Stark shift of bromo(methyl)germane at 2 kV/cm

Treat bromo(methyl)germane (SMILES [CH3][GeH2][Br]) as a rigid rotor with principal axes a, b and c, ignoring nuclear spin. Its calculated dipole (B3LYP/def2-SVPD) is 2.51 D along the a axis and 0.25 D along the b axis. With no angular momentum about the field, a state is a function of the field's direction n = (x, y, z) in the frame (a, b, c). In GHz, with its rounded rotational constants, a coupling of 0.5034 per D·kV/cm and L = −i n×∇ on the unit sphere,

H = 10.4 L_x² + 1.82 L_y² + 1.6 L_z² − 2.53x − 0.25y.

Bound its lowest eigenvalue E, and how well 2 kV/cm orients the dipole. All claims are about this model, not about experiment.

Bounds, including derived ones and any figure marked "at least", are rounded outwards (lower ones down, upper ones up), and the field term's minimum is rounded down. Gaps and percentages come from the printed bounds.

The field term alone gives E ≥ −2.54233. To use the kinetic energy, take Barta's bound E ≥ min Hψ/ψ with ψ = exp(k·n). The linear part of this local energy is (3.42k_x − 2.53)x + (12k_y − 0.25)y, when k_z = 0, and the rest is −10.4(n×k)_x² − 1.82(n×k)_y² − 1.6(n×k)_z². Cancelling the linear part, with k ≈ (0.74, 0.0208, 0), proves E ≥ −1.001. The better choice k = (0.57, 0.02, 0) has

Hψ/ψ ≈ −0.5806x − 0.01y − 0.0006x² + 0.0365xy − 0.5198y² − 0.5955z².

Add 0.596(x² + y² + z² − 1), which is zero, and complete the squares:

0.5954(x + 0.03064y − 0.4876)² + 0.0756(y + 0.05151)² + 0.000522z² − 0.7378.

Done in exact fractions, this gives E ≥ −0.738.

From above, k = (0.66, 0.02, 0) has |⟨n⟩| = coth 2|k| − 1/(2|k|) = 0.396261, with |k| = 0.660303, and energy (0.396261/0.660303)(1.71·0.66² + 6·0.02² − 2.53·0.66 − 0.25·0.02). Hence E ≤ −0.5566.

For a convergent ladder, keep the spherical harmonics up to J, and within the rest replace the field term by its minimum, about −2.54233. That lowers H and leaves only shell J + 1 coupled; higher shells lie above 1.6(J + 2)(J + 3) − 2.54233. At J = 0 the coupled levels solve E = −2.53²/[3(0.878 − E)] − 0.25²/[3(9.458 − E)], the rest of shell 1 lies at 9.678, and the bound is the least of all these.

J | lower | Ritz (upper) | gap/|E| | time
0 | −1.1 | 0 | 196% | 6 ms
1 | −0.567 | −0.540 | 4.8% | 6 ms
2 | −0.56015 | −0.55997 | 0.032% | 5 ms
3 | −0.56012329 | −0.56012292 | 6.6×10⁻⁵% | 5 ms
4 | −0.56012326 | −0.56012325 | 1.8×10⁻⁶% | 7 ms

So the exponentials miss E by 32% from below and 0.63% from above, and the ladder passes them at J = 1 and J = 2. Second-order perturbation theory, −(2.53²/3.42 + 0.25²/12)/3 = −0.6256, is too low by at least 0.065. Harmonic libration about the field, with quanta 2.852 and 3.111, gives half their sum less 2.54233, or 0.4392, too high by at least 0.99. Taken alone, the dipole along a gives [−0.55860, −0.55859] and the dipole along b gives [−0.0017360, −0.0017359]; their sum is too low by at least 0.00020.

E is concave in the field, and its slope against the relative field is −√(2.53² + 0.25²)⟨cos⟩, for the angle between dipole and field. At 1.98 and 2.02 kV/cm it is at least −0.549995 and −0.570321, against at most −0.560123 midway. So (−0.549995 + 0.560123)/0.01 ≤ √(2.53² + 0.25²)⟨cos⟩ ≤ (−0.560123 + 0.570321)/0.01, and for bromo(methyl)germane ⟨cos⟩ lies in [0.3983, 0.4012]. The last Ritz state has ⟨n⟩ = (0.401, 0.012, 0), uncertified, for a dipole along (0.995, 0.098, 0). The next eigenvalue of this H, 3.42 above E without a field, lies in [3.725949, 3.725950] by the last row's matrices, which is 4.28607 to 4.28608 above it.

Gaps and ratios use the printed bounds unless stated. Intermediate decimals and uncertified values are each rounded from full precision, but the libration estimate uses the printed ones. The comparisons with E use the table's best bounds, which are tighter than the worked exponentials'.